Barta's rule for the spin-1/2 XXZ model on a bow tie

The bonds ⟨ij⟩ are 1–2, 1–3, 2–3, 3–4, 3–5, 4–5. H = Σ J [SᵢˣSⱼˣ + SᵢʸSⱼʸ + Δ SᵢᶻSⱼᶻ], in the sector whose total Sᶻ is N below its maximum. Does Barta's rule, that E₀ ≥ min Hψ/ψ for positive ψ, apply to the lowest level E₀ of the sector named? Enclose that level.
  (a) N = 2; J = 4 on 1–2, 4–5 and 8 elsewhere; Δ = −1/2; even under the site swap (1 2)(4 5) and even under the site swap (1 4)(2 5)
  (b) N = 2; J = 8 on 1–2, 4–5 and 4 elsewhere; Δ = 1/2; even under the site swap (1 2)(4 5) and even under the site swap (1 4)(2 5)

Bounds are rounded outwards (lower ones down, upper ones up). Percentages come from the rounded numbers as printed.

(a) The amplitudes (with their weights) are ψ₁ on ↓↓↑↑↑ (2), ψ₂ on ↓↑↓↑↑ (4), ψ₃ on ↓↑↑↓↑ (2), ψ₄ on ↓↑↑↑↓ (2). The weight w counts the configurations that share an amplitude, up to a sign. H is symmetric for the squared norm Σ wψ², and ⟨H⟩ = Σ wψ(Hψ)/Σ wψ². Now
  (Hψ)₁ = −ψ₁ + 8ψ₂
  (Hψ)₂ = 4ψ₁ + 4ψ₂ + 4ψ₃ + 4ψ₄
  (Hψ)₃ = 8ψ₂ + ψ₃ + 4ψ₄
  (Hψ)₄ = 8ψ₂ + 4ψ₃ + ψ₄
The rule needs every off-diagonal element of H to be negative or zero. Around ψ₃ → ψ₂ → ψ₄ → ψ₃ the elements are 8, 4, 4. An odd number are positive, and changing the signs of amplitudes keeps the elements' product. So they cannot all be made negative, and the rule does not apply.

For an upper bound, ψ = (4, −3, 2, 2) has Hψ = (−28, 20, −14, −14) and ⟨H⟩ = (−224 − 240 − 56 − 56)/(32 + 36 + 8 + 8) = −48/7 ≤ −6.8571. Yet (1, 2, 2, 2) goes to (15, 28, 26, 26), from which the rule would give the false E₀ ≥ 13.

Making every off-diagonal element negative can only lower E₀, as replacing ψ by |ψ| shows, and then the rule holds. That matrix maps (5, 5, 6, 6) to (−45, −48, −58, −58), so E₀ ≥ −29/3 ≥ −9.6667. Completing squares keeps the signs:
  ⟨ψ|H + 7|ψ⟩ = (4/3)(3ψ₁ + 4ψ₂)² + 4(2ψ₂ + 2ψ₃ + ψ₄)² + (4/3)(2ψ₂ + 3ψ₄)² + (4/3)ψ₂² ≥ 0,
so E₀ ≥ −7.

Hence −7 ≤ E₀ ≤ −6.8571, a gap of 2.4% of the trial energy's depth below the best unsymmetrized configuration (at −1). Numerically (uncertified) E₀ ≈ −6.8588, so the lower bound has 99% of the slack.

(b) Now
  (Hψ)₁ = 2ψ₁ + 4ψ₂
  (Hψ)₂ = 2ψ₁ + 3ψ₂ + 2ψ₃ + 2ψ₄
  (Hψ)₃ = 4ψ₂ − 2ψ₃ + 8ψ₄
  (Hψ)₄ = 4ψ₂ + 8ψ₃ − 2ψ₄
Around ψ₃ → ψ₂ → ψ₄ → ψ₃ the elements are 4, 2, 8, so again the rule does not apply.

For an upper bound, ψ = (0, 0, 1, −1) has Hψ = (0, 0, −10, 10) and ⟨H⟩ = (−20 − 20)/(2 + 2) = −10. Yet (1, 2, 3, 3) goes to (10, 20, 26, 26), from which the rule would give the false E₀ ≥ 26/3.

With its off-diagonal elements made negative, H maps (1, 3, 10, 10) to (−10, −33, −112, −112), so E₀ ≥ −56/5 = −11.2. Better,
  ⟨ψ|H + 10|ψ⟩ = (8/3)(3ψ₁ + ψ₂)² + 4(ψ₂ + 2ψ₃ + 2ψ₄)² + (136/3)ψ₂² ≥ 0,
so E₀ ≥ −10. The bounds meet, so E₀ = −10.